Which operators carry a lower bound: 5 electrons in 4 orbitals of the radical cation of sulfuric acid with its S–O4 bond stretched to 2.15 Å

H₂O₄S⁺, the radical cation of sulfuric acid (SMILES OS(=O)(=O)O, with its heavy atoms numbered from the left), with its S–O4 bond stretched from 1.45 to 2.15 Å. We keep 5 electrons in 4 atom-centred combinations of ROHF/6-31G* orbitals of the doublet, and freeze the other 44. They are 1 = s(O4), 2 = sp(S→O4), 3 = p(O4→S), 4 = p(O4).

Let a_p and b_p remove an up and a down electron from orbital p, and E_pq = a_p†a_q + b_p†b_q. Then H = Σ h_pq E_pq + ½ Σ (pq|rs) (E_pq E_rs − δ_qr E_ps) is defined by these rounded integrals, with h_pq = h_qp and (pq|rs) = (qp|rs) = (rs|pq). Any others are set to zero. That can drop small repulsion integrals, apart from their mean field, which we add to h. With that and the rounding, this H is only a model of the active space. Energies are in millihartree.
h11 = −3885, h22 = −2226, h33 = −3147, h44 = −3269, h12 = −102, h13 = −183, h14 = 5, h23 = −291, h24 = −2, h34 = 19
(11|11) = 813, (11|22) = 296, (11|33) = 689, (11|44) = 785, (22|22) = 629, (22|33) = 339, (22|44) = 303, (33|33) = 675, (33|44) = 668, (44|44) = 831
(12|12) = 2, (13|13) = 126, (14|14) = 158, (23|23) = 13, (34|34) = 38
(11|12) = 9, (11|13) = −24, (11|23) = 8, (11|24) = 2, (11|34) = −6, (22|12) = −13, (22|13) = 49, (22|14) = −4, (22|23) = 38, (22|34) = −2, (33|12) = 7, (33|13) = 43, (33|23) = 15, (33|34) = −5, (44|12) = 6, (44|13) = 16, (44|23) = 11, (44|24) = 2, (44|34) = −6
(12|13) = −4, (13|23) = 14, (14|24) = 2, (14|34) = 17

E₀ is the lowest energy of this finite-basis H for N↑ = 3 up and N↓ = 2 down electrons. Write u_p = a_p†a_p and d_p = b_p†b_p for the occupations. ⟨H⟩ is linear in the moments, the expectation values of normal-ordered products, which make up the reduced density matrices (RDMs). As H is real, we can take the state to be real, so that a product and its adjoint have the same moment. Minimizing ⟨H⟩ over all values of the moments that meet a chosen set of necessary conditions is a semidefinite program, and gives a lower bound (the variational 2-RDM method, or bootstrap).

The N-representability conditions that we impose are:
- Sum rules: ⟨(N↑ − 3)X⟩ = ⟨(N↓ − 2)X⟩ = 0, where X is 1, a_p†a_q or b_p†b_q.
- Box bounds: a product of occupations has a moment between 0 and 1, and any other moment is within ±0.5.
- ⟨A†A⟩ ≥ 0 for each single operator A that is a product of one or two creators or annihilators.
- The square O†O has ⟨O†O⟩ ≥ 0 for every real combination O of the operators in a chosen basis, so that their moment matrix ⟨A†B⟩ is positive semidefinite. It has a block for each way of changing N↑ and N↓: a†a (with b†b and 1), a†b, b†a, aa, ba, bb, a†a†, a†b†, b†b†, a, b, a† and b†. Complete blocks give the P (pair), Q (hole pair) and G (particle–hole) conditions.

This H is small enough to diagonalize, so we do that first. To make a trial state, we take the main kets of the exact lowest state, and optimize and round their amplitudes. This trial state, which we don't normalize, gives an upper bound. In its kets, pq creates the singlet pair a_p†b_q† + a_q†b_p†, pp creates a_p†b_p†, and a lone p creates a_p†.
ψ = 50|11 23 4⟩ + 39|11 22 4⟩ + 30|11 33 4⟩ + 5|11 34 2⟩ − 3|22 33 4⟩ − 2|12 33 4⟩ − |13 22 4⟩
Its energy is U ≈ −11386.489, and its correlation energy, counted from the determinant of its most occupied natural orbitals, is 30. The orbitals hold 2.00, 1.09, 0.91 and 1.00 electrons. By the gap we mean U minus the lower bound, and by a gain or loss a rise or fall of the lower bound. We also use E₀ to judge our progress and decide when to stop.

We start with all 137 operators in the basis. The bound is then −11386.560, and the gap is 0.071. Adding the T1 and T2 conditions as well, ⟨O†O + OO†⟩ ≥ 0 for every cubic O, would leave 0.071. The question is which of our operators the bound needs, if we let the gap grow to a limit of about 1.6. Choices are made before rounding, and ties or very near ties are broken arbitrarily. Gains, losses and computed bounds follow from the rounded gaps, so a very small gain or loss shows as zero. Moments, matrix entries, weights and other diagnostics are each rounded from unrounded values, so they can disagree in the last digits, or show as zero when small. Numbers are computed in floating point unless they are called proved. Proved bounds are rounded outwards, and the windows between them come from the printed numbers, as do percentages. By the minimizer we mean the optimal moments, taken near their analytic centre if they aren't unique.

Leaving aside the smallest blocks:
block | operators | gap without it | gap with no other block
a†a | 33 | 0.357 | 10.95
a†b | 16 | 0.194 | 343
b†a | 16 | 0.071 | 853
aa | 6 | 0.071 | 1533
ba | 16 | 0.071 | 913
bb | 6 | 0.071 | 1434
a†a† | 6 | 0.071 | 1590
a†b† | 16 | 3.36 | 182.1
b†b† | 6 | 0.071 | 1434

The dual solution is a certificate: it writes ⟨H⟩ as the bound plus nonnegative terms, such as weighted squares. A term's slack is its value in ψ, so the slacks add up to the gap and show where the bound, or ψ, falls short. In a tight certificate, an operator's square can therefore have a large weight only if the operator nearly annihilates ψ. A certificate's split into squares isn't unique, so squares that we quote in different places can come from different splits.

These are some of the certificate's main squares:
weight | operator | slack
573 | a2†b2† + 0.36 a2†b3† + 0.22 a3†b2† + 0.13 a2†b1† + … | 0.013
525 | a1†b1† + 0.31 a3†b3† + 0.3 a4†b4† + 0.16 a1†b2† + … | 0.001
281 | b1†b3 + 0.41 b1†b2 + 0.23 d3 − 0.38 + … | 0.008
238 | a3†b2 − 0.51 a3†b3 + 0.42 a2†b2 + 0.14 a4†b4 + … | 0.008
179 | u4 + 0.84 a1†a3 + 0.84 u3 − 1.38 + … | 0.006
146 | a3†b3† + 0.45 a2†b3† + 0.37 a3†b2† + 0.36 a1†b3† + … | 0.003
114 | a2†b3 + 0.53 a3†b3 − 0.11 a2†b1 − 0.11 a2†b2 + … | 0.005
69 | a3†b2† − 0.89 a2†b3† + 0.46 a1†b3† + 0.42 a3†b1† + … | 0.001
64 | a3†b3 + 0.86 a2†b2 − 0.44 a4†b4 − 0.13 a3†b1 + … | 0.002
The operator a2†b2† + 0.8 a2†b3† puts an electron into the bonding combination of sp(S→O4) and p(O4→S), φ2 + 0.8φ3 (where φ_p is orbital p), which already holds 0.97 down electrons. So its square averages to only 0.014 in ψ, against 0.13 for a2†b2† alone.
Since a1†b1† puts an electron into the nearly full s(O4), it nearly annihilates ψ, and its square averages to only 0.0013 there.
Since b1†b3 puts an electron into the nearly full s(O4), it nearly annihilates ψ, and its square averages to only 0.0020 there.

We first remove the whole of blocks b†a, aa, ba, bb, a†a†, b†b†, a, b, a† and b†, which leaves a gap of 0.071. We then try removing each operator in turn, and drop u1, a1†a2, a4†a1, u4, d1, b1†b2, d2, b3†b1, b3†b2, b4†b1, b4†b3, a1†b4, a2†b4, a3†b4 and a1†b4†, which add little. That leaves a gap of 0.075. From here we remove one operator at a time. Removing an operator is like adding an infinite ε to its diagonal entry in the moment matrix. As ε grows, the bound falls at the rate Z, the operator's diagonal entry in the certificate's Gram matrix. But Z shrinks as other operators take over, at first over the range r = −Z/(dZ/dε). So Zr is a rough guide to the loss. It is usually too low, and far too low if the others can't take over fully. One extra solve gives Z and r for every operator, from the interior-point solver's Hessian on the central path at a barrier weight of gap/200. The first time, we try every removal by solving again. After that we try the four with the least Zr, five at random, and those that lost least when last tried. We take the one that loses least, and the tables show it with a random sample of the others that we tried.

With 50 operators left, the gap is 0.075. We try 50 removals, and show 9.
operator | Z | r | Zr | loss
a1†a3 | 65 | 0.00029 | 0.019 | 0.059
a2†a3 | 27 | 0.000038 | 0.001 | 0.050
a3†a2 | 9.4 | 0.00032 | 0.003 | 0.025
a3†a4 | 10 | 0.0039 | 0.039 | 0.139
a4†a3 | 3.3 | 0.0016 | 0.005 | 0.010
b1†b3 | 187 | 0.000058 | 0.011 | 0.007
a1†b1 | 465 | 0.000019 | 0.009 | 0.143
a2†b2† | 456 | 0.000063 | 0.029 | 4.10
a4†b2† | 66 | 0.00016 | 0.011 | 0.066
We remove b1†b3, which moves an electron from p(O4→S) to s(O4). That makes a3†b3 matter more: its loss rises from 0.230 to 0.670.
The new minimizer has ⟨d1b3†b4⟩ = −0.004 (0.000 in ψ; coefficient −12 in ⟨H⟩, counting every term with this moment). For A = b1†b4, B = b1†b3 and C = a2†a1,
⟨A†A⟩ = ⟨d4⟩ − ⟨d1d4⟩ = 0.0004
⟨A†B⟩ = ⟨b3†b4⟩ − ⟨d1b3†b4⟩ = 0.0016, ⟨B†B⟩ = ⟨d3⟩ − ⟨d1d3⟩ = 0.0022
⟨A†C⟩ = ⟨a1†b1†b4a2⟩ = 0.000, ⟨B†C⟩ = ⟨a1†b1†b3a2⟩ = 0.022, ⟨C†C⟩ = ⟨u1⟩ − ⟨u1u2⟩ = 0.49
So O = A − 0.8B + 0.04C has ⟨O†O⟩ = −0.0014, against 0.00069 in ψ.

With 49 operators left, the gap is 0.082. We try 14 removals, and show 5.
operator | Z | r | Zr | loss
a3†a1 | 0.29 | 0.016 | 0.005 | 0.008
a4†a3 | 6.2 | 0.0040 | 0.025 | 0.079
b2†b1 | 0.24 | 0.070 | 0.017 | 0.038
a2†b2 | 99 | 0.000053 | 0.005 | 0.182
a3†b2† | 91 | 0.00013 | 0.012 | 1.020
We remove a3†a1, which moves an electron from s(O4) to p(O4→S).

With 48 operators left, the gap is 0.090. We try 9 removals.
operator | Z | r | Zr | loss
1 | 5.0 | 0.0019 | 0.010 | 0.018
a2†a1 | 0.024 | 0.21 | 0.005 | 0.013
a2†a3 | 13 | 0.00047 | 0.006 | 0.117
d4 | 16 | 0.0012 | 0.019 | 0.037
a1†b1 | 505 | 0.00021 | 0.11 | 0.396
a3†b1 | 14 | 0.0011 | 0.015 | 0.069
a4†b1 | 1.3 | 0.0036 | 0.005 | 0.009
a1†b2† | 62 | 0.000038 | 0.002 | 0.015
a1†b3† | 82 | 0.000053 | 0.004 | 17.01
We remove a4†b1, which moves an electron from s(O4) to p(O4) and flips its spin.

With 47 operators left, the gap is 0.099. We try 11 removals, and show 6.
operator | Z | r | Zr | loss
a1†a4 | 16 | 0.00068 | 0.011 | 0.022
a2†a1 | 0.027 | 0.21 | 0.006 | 0.014
a4†a2 | 10 | 0.0027 | 0.027 | 0.127
a2†b3 | 232 | 0.000078 | 0.018 | 0.183
a1†b2† | 54 | 0.000033 | 0.002 | 0.011
a1†b3† | 90 | 0.000047 | 0.004 | 17.00
We remove a1†b2†, which puts a pair into s(O4) and sp(S→O4).
The new minimizer has ⟨a1†b2†b4a4⟩ = −0.007 (0.000 in ψ; coefficient 4 in ⟨H⟩). For A = a1†b2† and B = a4†b4†,
⟨A†A⟩ = 1 − ⟨u1⟩ − ⟨d2⟩ + ⟨u1d2⟩ = 0.001
⟨A†B⟩ = ⟨a1†b2†b4a4⟩ = −0.0067, ⟨B†B⟩ = 1 − ⟨u4⟩ − ⟨d4⟩ + ⟨u4d4⟩ = 0
So O = A + B has ⟨O†O⟩ = −0.012, against 0.0006 in ψ.

With 46 operators left, the gap is 0.110. We try 11 removals, and show 7.
operator | Z | r | Zr | loss
a2†a1 | 0.025 | 0.22 | 0.006 | 0.014
u2 | 22 | 0.00066 | 0.015 | 0.139
a2†a3 | 16 | 0.00059 | 0.009 | 0.156
u3 | 8.6 | 0.0010 | 0.009 | 0.024
a2†b2 | 133 | 0.00015 | 0.020 | 1.607
a1†b3† | 97 | 0.000079 | 0.008 | 24.94
a3†b1† | 509 | 0.0033 | 1.7 | 70.5
We remove a2†a1, which moves an electron from s(O4) to sp(S→O4).

With 45 operators left, the gap is 0.124. We try 13 removals, and show 8.
operator | Z | r | Zr | loss
1 | 7.1 | 0.0019 | 0.013 | 0.023
u2 | 21 | 0.00063 | 0.013 | 0.138
b4†b2 | 0.15 | 0.51 | 0.077 | 2.032
d4 | 13 | 0.0012 | 0.016 | 0.031
a1†b1 | 519 | 0.00023 | 0.12 | 37.8
a2†b3 | 219 | 0.000094 | 0.021 | 0.228
a2†b4† | 1.3 | 0.029 | 0.038 | 0.197
a3†b4† | 0.61 | 0.016 | 0.010 | 0.060
We remove the constant.
The new minimizer has ⟨u2b1†b4⟩ = 0.005 (0.000 in ψ; coefficient −8 in ⟨H⟩) and ⟨u3b1†b4⟩ = 0.0017 (0.0000 in ψ; coefficient 0 in ⟨H⟩). For A = b1†b4, B = u2, C = u3 and D = 1,
⟨A†A⟩ = ⟨d4⟩ − ⟨d1d4⟩ = 0.00092
⟨A†B⟩ = ⟨u2b1†b4⟩ = 0.00457, ⟨B†B⟩ = ⟨u2⟩ = 0.5144
⟨A†C⟩ = ⟨u3b1†b4⟩ = 0.00169, ⟨B†C⟩ = ⟨u2u3⟩ = 0.0063, ⟨C†C⟩ = ⟨u3⟩ = 0.4919
⟨A†D⟩ = ⟨b1†b4⟩ = 0.00278, ⟨B†D⟩ = ⟨u2⟩ = 0.5144, ⟨C†D⟩ = ⟨u3⟩ = 0.4919, ⟨D†D⟩ = 1
So O = A − 0.4B − 0.4C + 0.4D has ⟨O†O⟩ = −0.00086, against 0.00089 in ψ.

With 44 operators left, the gap is 0.147. We try 14 removals, and show 9.
operator | Z | r | Zr | loss
a3†a2 | 13 | 0.0039 | 0.051 | 0.232
u3 | 3.5 | 0.0016 | 0.006 | 0.042
b2†b1 | 0.54 | 0.13 | 0.070 | 0.144
d4 | 8.9 | 0.0021 | 0.019 | 0.034
a1†b2 | 420 | 0.0046 | 1.9 | 69.1
a1†b3 | 289 | 0.00070 | 0.20 | 19.65
a3†b1 | 12 | 0.0068 | 0.082 | 0.171
a3†b3 | 215 | 0.0013 | 0.28 | 0.962
a1†b1† | 971 | 0.0012 | 1.2 | 168.2
We remove d4, which counts the down electrons in p(O4). That makes a2†b2† matter more: its loss rises from 30.5 to 49.9.

With 43 operators left, the gap is 0.181. We try 19 removals, and show 9.
operator | Z | r | Zr | loss
a2†a3 | 11 | 0.0018 | 0.020 | 0.255
u3 | 2.7 | 0.0027 | 0.007 | 0.038
a4†a3 | 7.1 | 0.0052 | 0.037 | 0.232
b1†b4 | 43 | 0.014 | 0.60 | 20.14
a2†b1 | 11 | 0.0056 | 0.062 | 0.119
a3†b2 | 321 | 0.0028 | 0.90 | 62.8
a2†b1† | 466 | 0.00063 | 0.29 | 34.8
a3†b4† | 0.59 | 0.026 | 0.015 | 0.178
a4†b1† | 523 | 0.0016 | 0.84 | 102.0
We remove u3, which counts the up electrons in p(O4→S).

With 42 operators left, the gap is 0.219. We try 16 removals, and show 7.
operator | Z | r | Zr | loss
u2 | 5.8 | 0.017 | 0.10 | 5.11
a3†a2 | 7.2 | 0.046 | 0.33 | 1.862
b1†b4 | 45 | 0.016 | 0.72 | 23.16
a2†b1 | 11 | 0.0050 | 0.055 | 0.115
a3†b1 | 13 | 0.0090 | 0.12 | 0.241
a2†b2† | 536 | 0.00069 | 0.37 | 55.7
a2†b4† | 1.2 | 0.079 | 0.095 | 5.32
We remove a2†b1, which moves an electron from s(O4) to sp(S→O4) and flips its spin.
The new minimizer has ⟨b2†b3⟩ = 0.4626 (0.4654 in ψ; coefficient −582 in ⟨H⟩). For A = a1†b2, B = a1†b3, C = a2†b1 and D = a3†b1,
⟨A†A⟩ = ⟨d2⟩ − ⟨u1d2⟩ = 0.00134
⟨A†B⟩ = ⟨b2†b3⟩ − ⟨u1b2†b3⟩ = −0.00074, ⟨B†B⟩ = ⟨d3⟩ − ⟨u1d3⟩ = 0.0018
⟨A†C⟩ = −⟨a1†b1†b2a2⟩ = 0.0142, ⟨B†C⟩ = −⟨a1†b1†b3a2⟩ = −0.0241, ⟨C†C⟩ = ⟨d1⟩ − ⟨u2d1⟩ = 0.485
⟨A†D⟩ = −⟨a1†b1†b2a3⟩ = −0.0215, ⟨B†D⟩ = −⟨a1†b1†b3a3⟩ = 0.0190, ⟨C†D⟩ = −⟨d1a2†a3⟩ = −0.471, ⟨D†D⟩ = ⟨d1⟩ − ⟨u3d1⟩ = 0.508
So O = A + 0.7B + 0.2C + 0.2D has ⟨O†O⟩ = −0.0011, against 0.00002 in ψ.

With 41 operators left, the gap is 0.334. We try 18 removals, and show 9.
operator | Z | r | Zr | loss
a1†a4 | 79 | 0.0023 | 0.18 | 2.278
u2 | 4.5 | 0.019 | 0.086 | 5.08
a2†a3 | 6.3 | 0.027 | 0.17 | 0.658
a2†a4 | 11 | 0.033 | 0.36 | 0.470
b2†b1 | 0.56 | 0.17 | 0.10 | 0.218
a4†b3 | 132 | 0.00074 | 0.10 | 4.37
a2†b3† | 104 | 0.00027 | 0.028 | 118.2
a2†b4† | 1.1 | 0.029 | 0.032 | 5.41
a3†b3† | 179 | 0.0030 | 0.54 | 72.9
We remove b2†b1, which moves an electron from s(O4) to sp(S→O4).
The new minimizer has ⟨d2b1†b4⟩ = 0.015 (0.000 in ψ; coefficient −8 in ⟨H⟩) and ⟨d2d4⟩ = 0.0020 (0.0000 in ψ). For A = b2†b4, B = b3†b4, C = a2†a4 and D = b2†b1,
⟨A†A⟩ = ⟨d4⟩ − ⟨d2d4⟩ = 0.0037
⟨A†B⟩ = −⟨d4b2†b3⟩ = 0, ⟨B†B⟩ = ⟨d4⟩ − ⟨d3d4⟩ = 0.0047
⟨A†C⟩ = ⟨a2†b4†b2a4⟩ = 0.0351, ⟨B†C⟩ = ⟨a2†b4†b3a4⟩ = 0.021, ⟨C†C⟩ = ⟨u4⟩ − ⟨u2u4⟩ = 0.49
⟨A†D⟩ = ⟨b1†b4⟩ − ⟨d2b1†b4⟩ = −0.0210, ⟨B†D⟩ = ⟨b1†b3†b4b2⟩ = −0.016, ⟨C†D⟩ = ⟨a2†b1†b2a4⟩ = 0.000, ⟨D†D⟩ = ⟨d1⟩ − ⟨d1d2⟩ = 0.42
So O = A + 0.5B − 0.1C + 0.07D has ⟨O†O⟩ = −0.0013, against 0.0021 in ψ.

With 40 operators left, the gap is 0.552. We try 9 removals, and show 8.
operator | Z | r | Zr | loss
a4†a2 | 11 | 0.0033 | 0.036 | 0.303
a4†a3 | 12 | 0.0051 | 0.061 | 0.436
a3†b2 | 326 | 0.0054 | 1.8 | 66.8
a2†b2† | 530 | 0.0020 | 1.1 | 111.5
a2†b4† | 1.2 | 0.021 | 0.025 | 5.39
a3†b4† | 0.48 | 0.012 | 0.006 | 3.04
a4†b1† | 441 | 0.00045 | 0.20 | 170.9
a4†b3† | 18 | 0.0016 | 0.029 | 65.8
We remove a4†a2, which moves an electron from sp(S→O4) to p(O4).
The new minimizer has ⟨u4a2†a3⟩ = 0.438 (0.472 in ψ; coefficient 22 in ⟨H⟩), ⟨u2⟩ = 0.516, ⟨u3⟩ = 0.492, ⟨u2u4⟩ = 0.511, ⟨u3u4⟩ = 0.487 and ⟨a2†a3⟩ = 0.469. For O = a4†a2 − a4†a3,
⟨O†O⟩ = [⟨u2⟩ − ⟨u2u4⟩] + [⟨u3⟩ − ⟨u3u4⟩] − 2[⟨a2†a3⟩ − ⟨u4a2†a3⟩] = 0.005 + 0.005 − 0.062 = −0.052, against 0.0072 in ψ.

With 39 operators left, the gap is 0.855. We try 13 removals, and show 6.
operator | Z | r | Zr | loss
a2†a4 | 2.5 | 0.044 | 0.11 | 0.283
a3†a2 | 10 | 0.045 | 0.45 | 2.16
a3†a4 | 3.5 | 0.056 | 0.20 | 0.395
a2†b3† | 148 | 0.00041 | 0.061 | 118.6
a4†b3† | 23 | 0.0015 | 0.035 | 65.8
a4†b4† | 80 | 0.00056 | 0.045 | 177.1
We remove a2†a4, which moves an electron from p(O4) to sp(S→O4). That makes a2†b3† matter more: its loss rises from 118.6 to 159.6.
The new minimizer has ⟨u4a2†a3⟩ = 0.5 (0.472 in ψ; coefficient 22 in ⟨H⟩), ⟨u4⟩ = 0.994, ⟨d4⟩ = 0.007, ⟨u2u4⟩ = 0.510, ⟨u3u4⟩ = 0.486, ⟨d3d4⟩ = 0.001, ⟨a2†b4†b3a4⟩ = 0.027 and ⟨a3†b4†b3a4⟩ = −0.041. For O = a2†a4 + a3†a4 + 0.9 b3†b4,
⟨O†O⟩ = [⟨u4⟩ − ⟨u2u4⟩] + [⟨u4⟩ − ⟨u3u4⟩] + 0.81[⟨d4⟩ − ⟨d3d4⟩] − 2⟨u4a2†a3⟩ + 1.8⟨a2†b4†b3a4⟩ + 1.8⟨a3†b4†b3a4⟩ = 0.484 + 0.508 + 0.005 − 1.000 + 0.049 − 0.074 = −0.028, against 0.034 in ψ.

Every removal that we try now would take the gap past our limit, so we stop. A check of all the removals shows that the cheapest, of a3†a4, would raise it to 1.742. We end with these 38 operators, for which the bound is −11387.627 and the gap is 1.138:
Block a†a: a1†a3, a1†a4, u2, a2†a3, a3†a2, a3†a4, a4†a3, b1†b4, b2†b3, b2†b4, d3, b3†b4, b4†b2
Block a†b: all but a1†b4, a2†b1, a2†b4, a3†b4 and a4†b1
Block a†b†: all but a1†b2† and a1†b4†

Losses don't add. Two operators that can stand in for each other lose more together than the sum, and two that need each other lose less. We try a random 40 of the 548 pairs that share an orbital or a block. These are the three that lose most relative to the sum, the two that lose least, and three more at random:
A | B | without A | without B | without both
a2†a3 | a3†b1† | 11.42 | 94.2 | 107.2
a3†a2 | a3†b1† | 2.11 | 94.2 | 95.3
b3†b4 | a1†b3 | 55.1 | 79.3 | 146.9
a1†b3 | a1†b1† | 79.3 | 180.2 | 396
a3†b1 | a1†b1† | 1.98 | 180.2 | 335
a3†b3 | a1†b3† | 18.60 | 97.5 | 200.4
a2†b1† | a4†b3† | 190.8 | 65.9 | 190.8
a2†b2† | a3†b2† | 112.5 | 51.7 | 143.5

The sum-of-squares certificate for the conditions that we chose, rounded to rational numbers and verified in exact arithmetic, proves E₀ ≥ −11387.628. These are some of its main squares:
weight | operator | slack
524 | a2†b2† + 0.29 a2†b3† + 0.24 a3†b2† + 0.17 a2†b1† + … | 0.01
278 | a3†b2 − 0.7 a3†b3 + 0.35 a2†b2 − 0.33 a2†b3 + … | 0.03
209 | a1†b3† + 0.71 a3†b3† + 0.33 a2†b3† + 0.28 a3†b2† + … | 0.0003
133 | a2†b3 + 0.53 a1†b2 − 0.48 a2†b2 + 0.21 a4†b4 + … | 0.02
117 | a1†a3 − 0.43 d3 − 0.36 b2†b3 + 0.33 u2 + … | 0.22
88 | a1†b2 + 0.81 a3†b3 + 0.75 a2†b2 − 0.14 a4†b3 + … | 0.003
The operator a2†b3† + 1.2 a2†b2† puts an electron into the bonding combination of p(O4→S) and sp(S→O4), φ3 + 1.2φ2, which already holds 0.97 down electrons. So its square averages to only 0.028 in ψ, against 0.36 for a2†b3† alone.

With the trial state, we have proved −11387.628 ≤ E₀ ≤ −11386.489, a window of 1.139, or 3.8% of ψ's correlation energy. Our earlier diagonalization gave E₀ ≈ −11386.560, so the lower bound is off by 1.068 and the upper by 0.071.